Intermediate Hamiltonians for the Gaussian-screened Coulomb potential

In the continuum in three dimensions, H = −½∇² + V(r) in atomic units, with V(r) = −e^(−0.0002r²)/r. Bound the lowest level E with ℓ = 2 and with ℓ = 3, by splitting off a solvable Coulomb Hamiltonian H₀ and projecting the rest on N functions. Errors, in brackets, are relative to the binding energy.

Bounds are rounded outwards (lower ones down, upper ones up), and the Sturmians' κ and Z in the safe direction. Errors come from the printed numbers.

Write H = H₀ + W with W > 0. By Cauchy–Schwarz, W ≥ Σ|i⟩(B⁻¹)ᵢⱼ⟨j| for any N functions, where Bᵢⱼ = ⟨i|1/W|j⟩. Bazley takes H₀'s lowest eigenstates, so the levels are bounded below by those of an N×N matrix, but capped at the first level of H₀ that is left out. Ritz's upper bound uses ⟨i|W|j⟩ in place of B⁻¹. Integrals and eigenvalues are enclosed in interval arithmetic, and errors are measured from the middle of a validated node count's interval. The tables give that matrix's lowest eigenvalue, the cap, and the resulting bounds.

For ℓ = 2, −0.0535085958 < E < −0.0535085956, and the next level is between −0.027388 and −0.027387. The base potential −1.05/r leaves W = 1.05/r − e^(−0.0002r²)/r. H₀'s levels begin −49/800, −441/12800 and −0.02205, and its first two reduced radial functions are r³e^(−7r/20) and (1 − 7r/80)r³e^(−21r/80). In the first, ⟨1/W⟩ ≈ 133.902, whose inverse 0.00746815 replaces ⟨W⟩ ≈ 0.00780438. For N = 2, with normalized functions, B ≈ [[133.902, −12.5819], [−12.5819, 145.651]] and B⁻¹ ≈ [[0.00752926, 0.000650407], [0.000650407, 0.00692191]].
N | matrix's lowest | cap | lower | Ritz | lower, next level
1 | −0.053782 | −441/12800 | −0.05379 (0.53%) | −0.053445 (0.12%) | −0.0345 (26%)
2 | −0.053737 | −0.02205 | −0.05374 (0.43%) | −0.053472 (0.068%) | −0.02752 (0.48%)
3 | −0.053712 | −49/3200 | −0.05372 (0.40%) | −0.053480 (0.053%) | −0.02752 (0.48%)
4 | −0.053698 | −9/800 | −0.05370 (0.36%) | −0.053484 (0.046%) | −0.02752 (0.48%)
6 | −0.053685 | −49/7200 | −0.05369 (0.34%) | −0.053487 (0.040%) | −0.02751 (0.45%)

The deeper base −2.9/r, tuned for N = 6, has the levels −841/1800, −841/3200 and −0.1682. In its lowest state, ⟨1/W⟩ ≈ 1.901785, whose inverse 0.525822 replaces ⟨W⟩ ≈ 0.612945. For N = 2, with normalized functions, B ≈ [[1.901785, −0.6092236], [−0.6092236, 3.782063]] and B⁻¹ ≈ [[0.554431, 0.0893091], [0.0893091, 0.278792]].
N | matrix's lowest | cap | lower | Ritz | lower, next level
1 | 0.0586 | −841/3200 | −0.263 (392%) | 0.146 (373%) | −0.263 (860%)
2 | −0.04455 | −0.1682 | −0.169 (216%) | −0.0396 (26%) | −0.169 (517%)
3 | −0.053246 | −841/7200 | −0.1169 (118%) | −0.05298 (0.99%) | −0.1169 (327%)
4 | −0.05351591 | −841/9800 | −0.0859 (61%) | −0.053498 (0.020%) | −0.0859 (214%)
6 | −0.053516204 | −841/16200 | −0.0535163 (0.014%) | −0.0534987 (0.018%) | −0.0520 (90%)
The cap sets the lower bound on E at N = 1, 2, 3 and 4.

Bound Coulomb states are not complete, but the Sturmians Sₙ, which are r³ e^(−κr) times Laguerre polynomials orthonormal in the weight 1/r, are. With a base −Z/r, they make H₀ + ½κ² diagonal, with entries κ(n + 3) − Z for n = 0, 1, …. Projecting W on Sₙ/r then proves E ≥ −½κ² if that diagonal plus B⁻¹ is positive, and no omitted entry is negative. Any Z ≥ 1 keeps W positive, and Z is taken about as large as the omitted entries allow. The Ritz column uses its own κ, at which −½κ² is its result. For N = 1, κ = 0.3271442 and Z = 1.3 give the entries −0.3185674 and 0.0085768, and B⁻¹ ≈ 0.318567413 lifts the first to 1.3×10⁻⁸. For N = 2, κ = 0.327134915 and Z = 1.63 give the entries −0.648595255, −0.32146034 and 0.005674575. Then B ≈ [[1.54101285871, 0.0354504195765], [0.0354504195765, 1.50109235053]], and the sum [[0.000681340182, −0.0153335854], [−0.0153335854, 0.345083315]] has determinant 2.9×10⁻¹⁰.
N | κ | Z | lower | Sturmian Ritz | time
1 | 0.3271442 | 1.3 | −0.0535117 (0.0058%) | −0.053428 (0.15%) | 80 ms
2 | 0.327134915 | 1.63 | −0.053508627 (0.000058%) | −0.0535074 (0.0022%) | 0.2 s
From below, one Sturmian beats the best result with six bound states.

For ℓ = 3, −0.027881192 < E < −0.027881191, and the next level is between −0.0146726 and −0.0146725. With the base −1.05/r, H₀'s levels begin −441/12800, −0.02205 and −49/3200, and its first two reduced radial functions are r⁴e^(−21r/80) and (1 − 21r/400)r⁴e^(−21r/100). In the first, ⟨1/W⟩ ≈ 152.8305, whose inverse 0.00654320 replaces ⟨W⟩ ≈ 0.00657796. For N = 2, with normalized functions, B ≈ [[152.8305, 2.133730], [2.133730, 135.9330]] and B⁻¹ ≈ [[0.00654463, −0.000102731], [−0.000102731, 0.00735818]].
N | matrix's lowest | cap | lower | Ritz | lower, next level
1 | −0.0279099 | −0.02205 | −0.027910 (0.10%) | −0.0278751 (0.022%) | −0.0221 (51%)
2 | −0.0279093 | −49/3200 | −0.027910 (0.10%) | −0.0278757 (0.020%) | −0.01532 (4.4%)
3 | −0.0279088 | −9/800 | −0.027909 (0.10%) | −0.0278761 (0.018%) | −0.014695 (0.15%)
4 | −0.0279080 | −441/51200 | −0.027908 (0.096%) | −0.0278764 (0.017%) | −0.014693 (0.14%)
6 | −0.0279068 | −0.0055125 | −0.027907 (0.093%) | −0.0278770 (0.015%) | −0.014692 (0.13%)

The deeper base −2.3/r, tuned for N = 6, has the levels −529/3200, −0.1058 and −529/7200. In its lowest state, ⟨1/W⟩ ≈ 5.94526, whose inverse 0.168201 replaces ⟨W⟩ ≈ 0.188427. For N = 2, with normalized functions, B ≈ [[5.94526, −1.69860], [−1.69860, 10.1460]] and B⁻¹ ≈ [[0.176651, 0.0295741], [0.0295741, 0.103512]].
N | matrix's lowest | cap | lower | Ritz | lower, next level
1 | 0.00289 | −0.1058 | −0.1058 (279%) | 0.0232 (183%) | −0.1058 (621%)
2 | −0.02582 | −529/7200 | −0.0735 (164%) | −0.0245 (12%) | −0.0735 (401%)
3 | −0.0278625 | −529/9800 | −0.0540 (94%) | −0.027838 (0.15%) | −0.0540 (268%)
4 | −0.027882150 | −529/12800 | −0.0414 (48%) | −0.0278798 (0.0050%) | −0.0414 (182%)
6 | −0.027882151 | −0.02645 | −0.02788216 (0.0035%) | −0.0278798 (0.0050%) | −0.0265 (81%)
The cap sets the lower bound on E at N = 1, 2, 3 and 4.

With Sturmians, the entries are κ(n + 4) − Z. For N = 1, κ = 0.2361499 and Z = 1.18 give the entries −0.2354004 and 0.0007495, and B⁻¹ ≈ 0.23540054 lifts the first to 1.4×10⁻⁷. For N = 2, κ = 0.2361417 and Z = 1.41 give the entries −0.4654332, −0.2292915 and 0.0068502. Then B ≈ [[2.13607435, 0.171529794], [0.171529794, 1.99993659]], and the sum [[0.005961920, −0.04043044], [−0.04043044, 0.2741920]] has determinant 9.0×10⁻⁸.
N | κ | Z | lower | Sturmian Ritz | time
1 | 0.2361499 | 1.18 | −0.0278834 (0.0079%) | −0.02747 (1.5%) | 80 ms
2 | 0.2361417 | 1.41 | −0.02788146 (0.00096%) | −0.0278799 (0.0046%) | 0.2 s
From below, two Sturmians beat the best result with six bound states.